Freezing one spin at a time: a lower bound for a C₁₅H₁₃ cation with two hexagons in the Hubbard model

The neutral parent is C₁₅H₁₃, with the SMILES [CH2]c1ccccc1C=Cc1ccccc1. Its 15 carbons, numbered in that order, have one π orbital each, and the 16 bonds are 1–2–…–15, 2–7 and 10–15. The Hamiltonian is H = −t Σ hᵢⱼ + U Σ nᵢ↑nᵢ↓, where hᵢⱼ = Σσ (c†ᵢσ cⱼσ + h.c.) hops along a bond. Here t = 1 and U = 3, so energies are in units of t.

We bound E₀, the lowest energy of this finite lattice model with 14 π electrons, from below using only 15×15 matrices.

Bounds are rounded outwards (lower ones down, upper ones up), unless marked “about”. Gaps and percentages come from the printed numbers.

The Hückel levels are ±2.260, ±2.101, ±1.507, ±1.259, ±1.135, ±1, ±0.579 and 0, so 14 free electrons close a shell below a gap of 0.579. Minimizing the one-body part and the interaction separately gives about −19.68. From above, the best determinant found, which breaks spin symmetry with |n↑ − n↓| up to 0.78, gives −10.234 and a matrix-product state of bond dimension 200 gives E₀ ≤ −12.026, a correlation energy of 1.792.

Every multiplet has a state with seven electrons of each spin. Write H = H↑ + H↓, where H↑ has the up spins' one-body terms and half of the interaction. The down electrons don't move in H↑ (a Falicov–Kimball model), so its minimum is found by freezing them on seven atoms, raising those by 1.5, and filling the lowest seven levels. H↓ has the same minimum. There are 6,435 patterns, in 3,927 symmetry classes, and all were bounded in interval arithmetic in 0.5 s. These are the lowest eight and the highest two. A bond is cut if just one of its ends holds a frozen electron.

frozen on | equivalent patterns | bonds cut | moving electrons there | energy ≥
{1, 3, 5, 9, 11, 13, 15} | 1 | 13 | 1.45 | −6.5992
{1, 3, 5, 7, 9, 11, 15} | 1 | 14 | 1.49 | −6.5857
{1, 3, 7, 9, 11, 13, 15} | 1 | 14 | 1.48 | −6.5821
{1, 3, 5, 7, 9, 11, 13} | 2 | 14 | 1.50 | −6.5756
{1, 5, 7, 9, 11, 13, 15} | 1 | 14 | 1.49 | −6.5572
{1, 3, 5, 7, 11, 13, 15} | 1 | 14 | 1.50 | −6.5457
{1, 3, 5, 7, 9, 12, 14} | 1 | 14 | 1.52 | −6.5284
{1, 3, 5, 7, 8, 12, 14} | 1 | 12 | 1.51 | −6.4840
{9, 10, 11, 12, 13, 14, 15} | 1 | 1 | 2.12 | −5.3660
{3, 4, 5, 6, 7, 8, 9} | 1 | 3 | 2.58 | −5.3299

With {1, 3, 5, 9, 11, 13, 15} frozen, the filled levels are −1.999, −1.501, −0.982, −0.738, −0.679, −0.500 and −0.201, and the next is 1.126. Before rounding, the filled levels add up to the table's first energy, so E₀ ≥ 2×(−6.5992) = −13.1984. That closes 85% of the distance from −19.68 to the upper bound and leaves 65% of the correlation energy.

Nothing yet makes the frozen and the moving electrons share one density, as the two spins do at Sᶻ = 0 in any multiplet. Adding Σ wᵢ(nᵢ↑ − nᵢ↓) to H↑ and subtracting it from H↓ leaves H unchanged, and keeps the halves mirror images. A moving electron now pays wᵢ and a frozen one −wᵢ. The table gives mean densities per spin and atom for the pattern above, each rounded on its own, and tuned values of w, with w₁ = 0.

equivalent atoms | frozen | moving | trial state | w
1 | 1 | 0.12 | 0.43 | 0
2 | 0 | 0.68 | 0.46 | 0.19
3 | 1 | 0.22 | 0.47 | 0.15
4 | 0 | 0.74 | 0.47 | 0.16
5 | 1 | 0.23 | 0.45 | 0.11
6 | 0 | 0.70 | 0.47 | 0.14
7 | 0 | 0.46 | 0.44 | 0.15
8 | 0 | 0.73 | 0.46 | 0.11
9 | 1 | 0.21 | 0.44 | 0.08
10 | 0 | 0.72 | 0.48 | 0.17
11, 15 | 1 | 0.22 | 0.48 | 0.14
12, 14 | 0 | 0.76 | 0.49 | 0.17
13 | 1 | 0.23 | 0.48 | 0.16

lowest patterns now | bonds cut | filled levels' sum ≥ | Σw over the pattern | energy ≥
{1, 2, 4, 6, 8, 12, 14} | 12 | −5.4289 | 0.94 | −6.3689
{1, 4, 6, 8, 10, 12, 14} | 14 | −5.4485 | 0.92 | −6.3685
{1, 3, 7, 8, 10, 12, 14} | 13 | −5.4482 | 0.92 | −6.3682
{2, 4, 8, 10, 11, 13, 14} | 12 | −5.2680 | 1.1 | −6.3680
{2, 4, 6, 8, 9, 11, 13} | 13 | −5.3869 | 0.98 | −6.3669
{1, 3, 5, 7, 10, 12, 14} | 15 | −5.4466 | 0.92 | −6.3666

So E₀ ≥ 2×(−6.3689) = −12.7378, and the gap shrinks by 39%, to 40% of the correlation energy. For other U and electron numbers N the same steps give:

U | N | a lowest pattern at w = 0 | bonds cut | E₀ ≥ | with tuned w | E₀ ≤ (determinant)
−4 | 14 | {2, 4, 6, 8, 10, 12, 14} | 16 | −38.594 | −38.291 | −35.435
0.5 | 14 | {1, 3, 5, 7, 9, 11, 15} | 14 | −18.254 | −18.140 | −18.026
2 | 14 | {1, 3, 5, 7, 9, 11, 15} | 14 | −14.848 | −14.475 | −13.089
4 | 14 | {1, 3, 5, 9, 11, 13, 15} | 13 | −11.904 | −11.403 | −8.298
8 | 14 | {1, 3, 5, 9, 11, 13, 15} | 13 | −8.794 | −8.283 | −4.974
16 | 14 | {1, 3, 5, 9, 11, 13, 15} | 13 | −6.410 | −6.029 | −3.298
3 | 12 | {1, 6, 8, 9, 11, 15} | 9 | −14.270 | −13.724 | −11.333
3 | 16 | {2, 4, 6, 7, 8, 10, 12, 14} | 13 | −10.199 | −9.738 | −7.234